Bazley's bounds for a two-electron quantum dot

Two electrons in ℝ² have H = ½(p₁² + p₂² + r₁² + r₂²) + V in oscillator units, with V = 10/r at distance r. In effective atomic units that is ω = 1/100. E is the second level with relative angular momentum 3 (a triplet) and an unexcited centre of mass.

Bounds are rounded outwards (lower ones down, upper ones up). Gaps come from the printed numbers.

Write the state as f(r) times the free r³ exp(−r²/4). On f, H = 5 + K + V, and means ⟨…⟩ have the weight r⁷ exp(−r²/2). Here Krᵏ = k rᵏ − k(k + 6) rᵏ⁻², so Kr² = −16 + 2r² and Kr⁴ = −40r² + 4r⁴. ⟨Krᵏ⟩ = 0 and ⟨r⟩ = μ = (35/16)√(π/2) ≈ 2.741625 give ⟨r⁻¹⟩ = (1/7)μ, ⟨r²⟩ = 8, ⟨r³⟩ = 9μ, ⟨r⁴⟩ = 80, ⟨r⁵⟩ = 99μ, ⟨r⁶⟩ = 960, ⟨r⁷⟩ = 1287μ, ⟨r⁸⟩ = 13440 and ⟨r⁹⟩ = 19305μ.

K has eigenfunctions f₀ = 1, f₁ = 1 − (1/8)r² and f₂ = 1 − (1/4)r² + (1/80)r⁴, at 0, 2 and 4, and ⟨f₁²⟩ = ⟨1 − (1/4)r² + (1/64)r⁴⟩ = 1 − 2 + 5/4 = 1/4 and ⟨f₂²⟩ = ⟨1 − (1/2)r² + (7/80)r⁴ − (1/160)r⁶ + (1/6400)r⁸⟩ = 1 − 4 + 7 − 6 + 21/10 = 1/10. If P projects on the first n, Schwarz's inequality gives Bazley's V ≥ P(PV⁻¹P)⁻¹P. K plus this smaller operator is an n × n matrix with all other levels untouched, so its levels are lower bounds. V⁻¹ = r/10 needs
⟨f₀|r|f₀⟩ = ⟨r⟩ = μ
⟨f₀|r|f₁⟩ = ⟨r − (1/8)r³⟩ = μ − (9/8)μ = −(1/8)μ
⟨f₁|r|f₁⟩ = ⟨r − (1/4)r³ + (1/64)r⁵⟩ = μ − (9/4)μ + (99/64)μ = (19/64)μ
⟨f₀|r|f₂⟩ = ⟨r − (1/4)r³ + (1/80)r⁵⟩ = μ − (9/4)μ + (99/80)μ = −(1/80)μ
⟨f₁|r|f₂⟩ = ⟨r − (3/8)r³ + (7/160)r⁵ − (1/640)r⁷⟩ = μ − (27/8)μ + (693/160)μ − (1287/640)μ = −(7/128)μ
⟨f₂|r|f₂⟩ = ⟨r − (1/2)r³ + (7/80)r⁵ − (1/160)r⁷ + (1/6400)r⁹⟩ = μ − (9/2)μ + (693/80)μ − (1287/160)μ + (3861/1280)μ = (173/1280)μ.
Normalized, V⁻¹ ≈ [[0.2742, −0.06854, −0.01084], [−0.06854, 0.3256, −0.09483], [−0.01084, −0.09483, 0.3705]], which is inverted before rounding.
For n = 2, inverting and adding K gives [[3.8501, 0.8105], [0.8105, 5.2422]], with second eigenvalue 4.54615 + √(0.69605² + 0.8105²) ≈ 5.615. Merging all its eigenvalues, 3.478 and 5.615, with the untouched 4, 6, … leaves E − 5 ≥ 4.000.
For n = 3, inverting and adding K gives [[3.8916, 0.9211, 0.3495], [0.9211, 5.5369, 0.9321], [0.3495, 0.9321, 6.9475]], with second eigenvalue 5.337 < 6, so E − 5 ≥ 5.337.

From above, ⟨1/r − (1/8)r⟩ = (1/7)μ − (1/8)μ = (1/56)μ and ⟨1/r − (1/4)r + (1/64)r³⟩ = (1/7)μ − (1/4)μ + (9/64)μ = (15/448)μ give the Ritz matrix [[3.917, 0.979], [0.979, 5.672]], with second eigenvalue 4.7945 + √(0.8775² + 0.979²) ≈ 6.109. Here are the bounds on E − 5, with gaps relative to V's shift of this level, about 3.34.
n | lower | upper | gap
2 | 4.000 | 6.110 | 63%
3 | 5.3370 | 5.3394 | 0.072%
4 | 5.33755 | 5.33782 | 0.0081%
8 | 5.337631 | 5.337695 | 0.0019%
16 | 5.3376670 | 5.3376742 | 0.00022%
32 | 5.33767195 | 5.33767264 | 2.1×10⁻⁵%
Even functions miss the cusp f′(0)/f(0) = 10/7. Inner projections and Rayleigh–Ritz on 6 powers of r, odd ones included (20 ms), give 5.337672466 ≤ E − 5 ≤ 5.337672566. Altogether 10.337672466 ≤ E ≤ 10.337672566.